Bounds on the spread of a π₁ hole in CH₂CHCHCHCHS

C₅H₆S is the planar all-trans zigzag CH₂–CH–CH–CH–CH–S, numbered 1 to 6 in that order. Its chain bonds lie in the yz plane at ±30° to +y, with the even atoms towards +z, and all its angles are 120°. It has C1–C2 = 1.35, C2–C3 = 1.45, C3–C4 = 1.37, C4–C5 = 1.44, C5–S6 = 1.65 and C–H = 1.09 Å. Ĥ is the Coulomb Hamiltonian of 6 π electrons (46 more are frozen) in 6 orbitals: π₁² π₂² π₃² of Hartree–Fock (RHF) in cc-pVDZ, and the 3 virtual π combinations closest to the STO-3G space. Its rounded integrals define a finite-basis problem, not the continuum one. Energies are in eV, with totals counted from E(RHF) = −590.321 Eh. The Fock levels are π₁ −13.21 (27% each on C3 and C4), π₂ −11.21, π₃ −8.50 (32% on S6), π₄ 2.71 (28% on C5), π₅ 6.88 (27% on C1) and π₆ 10.16 (31% on C3). Percentages are uncertified weights of orbitals on atoms and, below, of vectors in excitations i → a of the RHF determinant (only the largest are listed).

ψ is the lowest of 175 ¹A′ states (in Cs). An electron is suddenly removed from π₁. Bound the probability F(t) that the ion is left less than t above ψ, from k Lanczos steps on the normalized hole state. Their diagonal and off-diagonal elements a_k and b_k are fixed by its first 2k energy moments (ψ comes from an untimed, verified diagonalization). Bounds are rounded outwards. Widths are taken from the printed bounds; other table entries, intermediate steps and diagnostics use unrounded values.

The π₁ spin orbital has occupation 0.9747, and its hole spreads over 210 ²A″ states with mean a₁ = 13.516, against Koopmans' 13.21. The variance, b₁² = 2.592², is 24% π₂ π₃ → π₄, 23% π₁ π₂ → π₄ and 17% π₁ π₃ → π₅. By Cantelli, F(10) ≤ 2.592²/(2.592² + 3.516²) ≈ 0.353 and F(22) ≥ 8.484²/(2.592² + 8.484²) ≈ 0.914.

With a₂ = 21.217 and b₂ = 5.819, the orthonormal polynomials at t = 16 are p₁ = 2.484/2.592 = 0.9583 and p₂ = (−5.217×0.9583 − 2.592)/5.819 = −1.3046. So a line at 16 can hold at most 1/(1 + 0.9583² + 1.3046²) ≈ 0.277. It does so when the Lanczos matrix is extended to 3×3 with the diagonal element 16 − 5.819×0.9583/(−1.3046) ≈ 20.3, which gives the rounded weights 0.7030 at 12.1, 0.2762 at 16 and 0.0208 at 26.9. By the Chebyshev–Markov–Stieltjes inequalities, its weight below t, without and with that line, encloses the true one: F(16) is in [0.702, 0.980]. No gap is needed.

The chain goes on with (a, b) = (26.0, 7.6), (31.0, 10.3), …, and 32 steps take 2 ms. The table bounds F(t), and its last row the most that any cell of a fine partition of the energy axis can hold:
t | k = 1 | k = 2 | k = 4 | k = 8 | k = 16 | k = 32
10 | [0, 0.353] | [0, 0.133] | [0, 0.020] | [0, 0.002] | [0, 0.001] | [0, 0.001]
12 | [0, 0.746] | [0, 0.636] | [0, 0.505] | [0, 0.347] | [0, 0.101] | [0.001, 0.002]
13 | [0, 0.962] | [0.007, 0.946] | [0.264, 0.864] | [0.533, 0.798] | [0.696, 0.756] | [0.732, 0.734]
14 | [0.033, 1] | [0.295, 0.966] | [0.602, 0.892] | [0.681, 0.838] | [0.731, 0.773] | [0.752, 0.753]
15 | [0.246, 1] | [0.563, 0.974] | [0.703, 0.924] | [0.722, 0.899] | [0.741, 0.837] | [0.752, 0.756]
16 | [0.478, 1] | [0.702, 0.980] | [0.751, 0.959] | [0.761, 0.952] | [0.786, 0.942] | [0.867, 0.894]
18 | [0.749, 1] | [0.822, 0.991] | [0.836, 0.987] | [0.885, 0.974] | [0.922, 0.958] | [0.944, 0.947]
22 | [0.914, 1] | [0.914, 1] | [0.952, 0.996] | [0.956, 0.994] | [0.967, 0.991] | [0.976, 0.986]
any one line | ≤ 1 | ≤ 0.95 | ≤ 0.83 | ≤ 0.76 | ≤ 0.74 | ≤ 0.74

Diagonalization (uncertified) finds the main lines 0.73 at 12.28 (67% π₁ hole), 0.095 at 15.35 (32% π₃² → π₅), 0.038 at 15.68 (20% π₁ π₃ → π₄) and 0.059 at 16.63 (50% π₂ π₃ → π₄). By k = 32, at least 26% of the π₁ hole is provably outside its strongest line.

For each hole, the same bounds on F at a window's two ends bound the weight in it:
hole | occupation | a₁ | b₁ | k | heaviest Ritz line | window | weight in it
π₁ | 0.975 | 13.52 | 2.59 | 32 | 0.732 at 12.28 | 10 to 14 | [0.752, 0.753]
π₂ | 0.965 | 11.79 | 2.29 | 32 | 0.742 at 10.78 | 9 to 13 | [0.761, 0.762]
π₃ | 0.946 | 9.29 | 2.54 | 32 | 0.929 at 8.65 | 7 to 11 | [0.930, 0.931]